Three strictly correlated electrons in a dot of 16 squares

In the continuous plane, the density ρ is constant on unit squares, listed with their lowest corners: A (2,0) 0.3, B (3,0) 0.2, C (1,1) 0.3, D (2,1) 0.25, E (3,1) 0.2, F (1,2) 0.25, G (2,2) 0.2, H (3,2) 0.15, J (0,3) 0.25, K (1,3) 0.2, L (2,3) 0.15, M (3,3) 0.1, P (4,3) 0.1, Q (2,4) 0.15, R (3,4) 0.1, Y (4,4) 0.1. Pairs at distance d repel with w = 1/d. V is the least mean repulsion of any plan, a joint distribution of the 3 positions with density ρ.

Bounds on V are rounded outwards (lower ones down, upper ones up). Gaps come from the printed numbers.

With ∫rρ = (7.4, 7.25) and ∫r²ρ = 44.50, the mean d² of a pair is at most (44.50 − 107.32/3) ≈ 8.73, which would need a fixed centre of mass. As w is falling and convex in d², V ≥ 1.015.

A plan on cell centres becomes a continuous one, with the same distances, when all particles slide together across their cells. This one gives V ≤ 1.184:
probability | cells | d² | repulsion, rounded
0.1 | AFH | 5, 5, 4 | 0.447214 + 0.447214 + 0.500000 = 1.394428
0.05 | AFM | 5, 10, 5 | 0.447214 + 0.316228 + 0.447214 = 1.210656
0.1 | AFR | 5, 17, 8 | 0.447214 + 0.242536 + 0.353553 = 1.043303
0.05 | AGJ | 4, 13, 5 | 0.500000 + 0.277350 + 0.447214 = 1.224564
0.05 | BCL | 5, 10, 5 | 0.447214 + 0.316228 + 0.447214 = 1.210656
0.15 | BGJ | 5, 18, 5 | 0.447214 + 0.235702 + 0.447214 = 1.130130
0.1 | CEL | 4, 5, 5 | 0.500000 + 0.447214 + 0.447214 = 1.394428
0.1 | CEQ | 4, 10, 10 | 0.500000 + 0.316228 + 0.316228 = 1.132456
0.05 | CHQ | 5, 10, 5 | 0.447214 + 0.316228 + 0.447214 = 1.210656
0.05 | DJM | 8, 5, 9 | 0.353553 + 0.447214 + 0.333333 = 1.134100
0.1 | DKP | 5, 8, 9 | 0.447214 + 0.353553 + 0.333333 = 1.134100
0.1 | DKY | 5, 13, 10 | 0.447214 + 0.277350 + 0.316228 = 1.040792

For a lower bound, take any plan and round each coordinate up or down at random, independently and without bias, to a mesh of spacing h. That adds a variance of h²/6 on average, so if w″ ≤ κ the repulsion rises by at most κh²/6 for each pair and axis, or κh² in all. Lowering 1/d to (3c² − d²)/(2c³) for d < c makes κ = 2/c³. Whatever the plan, each cell's weight goes equally to its corners, giving node occupations m. So for any potential u on the nodes, the rounded plan costs at least the mesh bound, Σmu + min(repulsion − Σu), minimized over all their configurations. For h = 1 and c = 2.7, with an optimal u rounded:
y = 0, x = 2, 3, 4: m = 0.075, 0.125, 0.05; u = 0.24, 0.236, 0.158
y = 1, x = 1, 2, 3, 4: m = 0.075, 0.2125, 0.2375, 0.1; u = 0.28, 0.407, 0.398, 0.271
y = 2, x = 1, 2, 3, 4: m = 0.1375, 0.25, 0.2, 0.0875; u = 0.371, 0.486, 0.479, 0.331
y = 3, x = 0, 1, 2, 3, 4, 5: m = 0.0625, 0.175, 0.2, 0.15, 0.0875, 0.025; u = 0.176, 0.338, 0.449, 0.437, 0.295, 0.145
y = 4, x = 0, 1, 2, 3, 4, 5: m = 0.0625, 0.1125, 0.125, 0.125, 0.1, 0.05; u = 0.098, 0.229, 0.32, 0.29, 0.196, 0.083
y = 5, x = 2, 3, 4, 5: m = 0.0375, 0.0625, 0.05, 0.025; u = 0.13, 0.132, 0.083, 0
Rounded down, Σmu is 0.9858 and the minimum is 0.0533, with particles at (3, 0), (0, 3) and (3, 3).

Finer meshes, with upper bounds from sliding plans across cells of side h (the best of which stands for V in gap/V), give
h | nodes | c | mesh bound | κh², rounded up | V ≥ | V ≤ | gap/V | time
1 | 27 | 2.7 | 1.039 | 0.102 | 0.937 | 1.184 | 22% | 0.03 s
1/2 | 85 | 2.4 | 1.094 | 0.037 | 1.057 | 1.145 | 7.7% | 0.1 s
1/3 | 175 | 2.3 | 1.107 | 0.019 | 1.088 | 1.138 | 4.4% | 0.7 s
1/4 | 297 | 2.2 | 1.115 | 0.012 | 1.103 | 1.136 | 2.9% | 4 s

Averages over the finest plan (uncertified):
one electron in | the others' centre | nearest neighbour
A, around (2.5, 0.5) | (2.3, 3.2) | 2.2
B, around (3.5, 0.5) | (2.3, 3.0) | 2.4
C, around (1.5, 1.5) | (2.9, 2.6) | 2.2
D, around (2.5, 1.5) | (2.6, 3.3) | 2.2
E, around (3.5, 1.5) | (1.9, 2.9) | 2.2
F, around (1.5, 2.5) | (3.4, 2.6) | 2.2
G, around (2.5, 2.5) | (2.2, 2.2) | 2.2
H, around (3.5, 2.5) | (1.6, 2.3) | 2.2
J, around (0.5, 3.5) | (2.9, 2.0) | 2.6
K, around (1.5, 3.5) | (2.9, 1.7) | 2.3
L, around (2.5, 3.5) | (2.5, 1.3) | 2.3
M, around (3.5, 3.5) | (1.8, 2.0) | 2.4
P, around (4.5, 3.5) | (1.8, 2.3) | 2.8
Q, around (2.5, 4.5) | (2.5, 1.4) | 2.6
R, around (3.5, 4.5) | (2.3, 1.7) | 2.8
Y, around (4.5, 4.5) | (2.2, 2.0) | 3.2